Second-order bounds on the dipole moment μ_y of chloroethane

Chloroethane, C₂H₅Cl, has the SMILES CCCl, whose order numbers its heavy atoms. The conformer taken has these (x, y, z) in Å and their images under x → −x: C1 (0, 0.47, 0.65), C2 (0, −0.55, −0.48), Cl3 (0, 0.28, −2.07), H on C1 (0, −0.05, 1.61), H on C1 (0.89, 1.11, 0.60), H on C2 (0.89, −1.18, −0.45). Ĥ is the Coulomb Hamiltonian of 8 electrons (26 more are frozen) in 8 orbitals: 3a″² 12a′² 4a″² 13a′² of Hartree–Fock (RHF) in cc-pVDZ, and the span of their 4 most occupied MP2 natural virtuals. Its rounded integrals define a finite-basis problem, not the continuum one. Energies are in Eh, with totals counted from E(RHF) = −538.159 Eh. The Fock levels are 3a″ −0.527 (48% on H), 12a′ −0.505 (42% on Cl3), 4a″ −0.428 (87% on Cl3), 13a′ −0.427 (86% on Cl3), 14a′ 0.403, 5a″ 0.828, 15a′ 0.985 and 6a″ 0.992. Percentages are uncertified weights of orbitals on atoms (all H together) and, below, of vectors in excitations i → a of the RHF determinant (only the largest are listed).

ψ is the lowest of 900 ¹A′ states (in Cs), and A is the dipole moment μ_y, Σqy over all charges q, about the centre of nuclear charge (in D). Operators are projected on these states. Enclose ⟨A⟩ in ψ with a width quadratic in the error of the trial states φ: the normalized Møller–Plesset wavefunctions through a given order. A sharp floor under the second level may be used. Bounds are rounded outwards. Widths are taken from the printed bounds; other table entries, intermediate steps and diagnostics use unrounded values.

As exceptions, shares of the width and ratios quoted in the text come from the printed numbers. The bound s on the sine of φ's angle to ψ is rounded up.

The one-electron matrix of A has the rounded eigenvalues −2.55, −2.17, −1.07, −1.06, −0.34, 0.7, 1.55, 1.67, and the frozen electrons add 2.29. Filling the unrounded ones from either end with 4 pairs gives A₋ = −11.5 ≤ A ≤ A₊ = 9.5. The second ¹A′ level (98% 13a′ → 14a′), rounded down, is β = 0.442. A verified Cholesky factorization of Ĥ − β plus a rank-one term proves that only ψ lies below it (this step needs the whole matrix, and is not timed below). Let E and a be the means in φ, r = (Ĥ − E)φ, σ = ‖r‖ and f = (A − a)φ. By Temple and Eckart, the sine of φ's angle to ψ is at most s = σ/√(σ² + (β − E)²).

For x ⊥ φ, subtracting [Ĥ, |x⟩⟨φ| − |φ⟩⟨x|] from A leaves ⟨A⟩ unchanged since ψ is an eigenstate (the hypervirial theorem). In φ, the mean becomes a′ = a − 2⟨r, x⟩ and the spread ρ = ‖f − Kx‖, where K is Ĥ − E projected off φ. Splitting ψ along and across φ then puts ⟨A⟩ between a′ ∓ 2sρ + s²(A∓ − a′ ∓ 2σ‖x‖), and solving Kx ≈ f removes the term linear in s.

Order 3 has E = −0.0450 and σ = 0.004709, so s = 0.004709/√(0.004709² + 0.4870²) ≈ 0.00967. It has a = −0.92142, ‖f‖ = 3.552 and ⟨r, f⟩ = −6.69×10⁻⁵. On f, K has mean 1.0632 and root mean square 1.0820, so the best multiple is x = (1.0632/1.0820²) f = 0.908 f, with ρ = 3.552×√(1 − (1.0632/1.0820)²) ≈ 0.66. With x minimizing ρ among m vectors f, Kf, …:
m | ms | ρ | ‖x‖ | a′ | 2sρ | lower | upper
0 | – | 3.55 | 0 | −0.92142 | 0.0687 | −1.00 | −0.85
1 | 2 | 0.660 | 3.23 | −0.92130 | 0.0128 | −0.936 | −0.907
2 | 7 | 0.327 | 3.47 | −0.92153 | 0.00631 | −0.929 | −0.914
4 | 11 | 0.0887 | 3.61 | −0.92172 | 0.00171 | −0.9245 | −0.9190
8 | 16 | 0.0162 | 3.64 | −0.92175 | 0.000314 | −0.9231 | −0.9204
16 | 23 | 0.000112 | 3.64 | −0.92174 | 2.17×10⁻⁶ | −0.9228 | −0.9207

At m = 16 the bounds are −0.92174 − 2.17×10⁻⁶ − 9.35×10⁻⁵×(10.58 + 0.034) and −0.92174 + 2.17×10⁻⁶ + 9.35×10⁻⁵×(10.42 + 0.034). The two terms in ρ are then 0.21% of the width, against 92% at m = 0. The last x is 30% 12a′ → 14a′, 21% 4a″ → 6a″ and 17% 13a′ → 14a′, and its largest contributions to a′ − a are 0.00099 (4a″ → 5a″), −0.00089 (12a′ → 14a′) and −0.00011 (13a′ → 15a′).

Diagonalization gives −0.92173, from which these errors are counted. Each row uses the first m within 15% of its best width, and the last column divides its width by 0.0292, the distance from RHF's −0.8925 to the uncertified true −0.9217 (A₋ or A₊ marks a bound no better than that):
φ | dimension | σ | s | error of a | of the last a′ | width at m = 0 | m used | lower | upper | relative width
RHF | 1 | 0.310 | 0.574 | 0.029 | −0.0046 | 17 | 2 | −5.9 | 4.0 | 340
order 1 | 81 | 0.0634 | 0.130 | 0.026 | −0.00083 | 2.4 | 8 | −1.12 | −0.73 | 13
order 2 | 611 | 0.0166 | 0.0341 | 0.0046 | −3.0×10⁻⁵ | 0.52 | 8 | −0.936 | −0.908 | 0.96
order 3 | 891 | 0.00471 | 0.00967 | 0.00031 | −1.8×10⁻⁶ | 0.15 | 16 | −0.9228 | −0.9207 | 0.072
order 4 | 900 | 0.00136 | 0.00279 | −6.9×10⁻⁵ | −1.9×10⁻⁷ | 0.041 | 16 | −0.92182 | −0.92165 | 0.0058

From order 1 to order 4, s falls 47-fold, the plain width 59-fold and the corrected one 2300-fold. The RHF value, −0.892546, is first excluded by order 2, and order 4 proves that correlation in this space lowers ⟨A⟩ by 0.02910 to 0.02928 D. ⟨A⟩ is negative, as order 1 is the first to prove. Of the uncertified shift, −0.0292, changes of occupation (chiefly 4a″ −0.019, 13a′ −0.013, 14a′ +0.014, 15a′ +0.011 and 6a″ +0.011) supply −0.0098. The other −0.0194 is off-diagonal, A_pq times the density matrix, with its largest terms from 12a′–14a′ (2×1.17×(−0.0129) ≈ −0.030) and 3a″–4a″ (2×0.721×0.00473 ≈ 0.0068).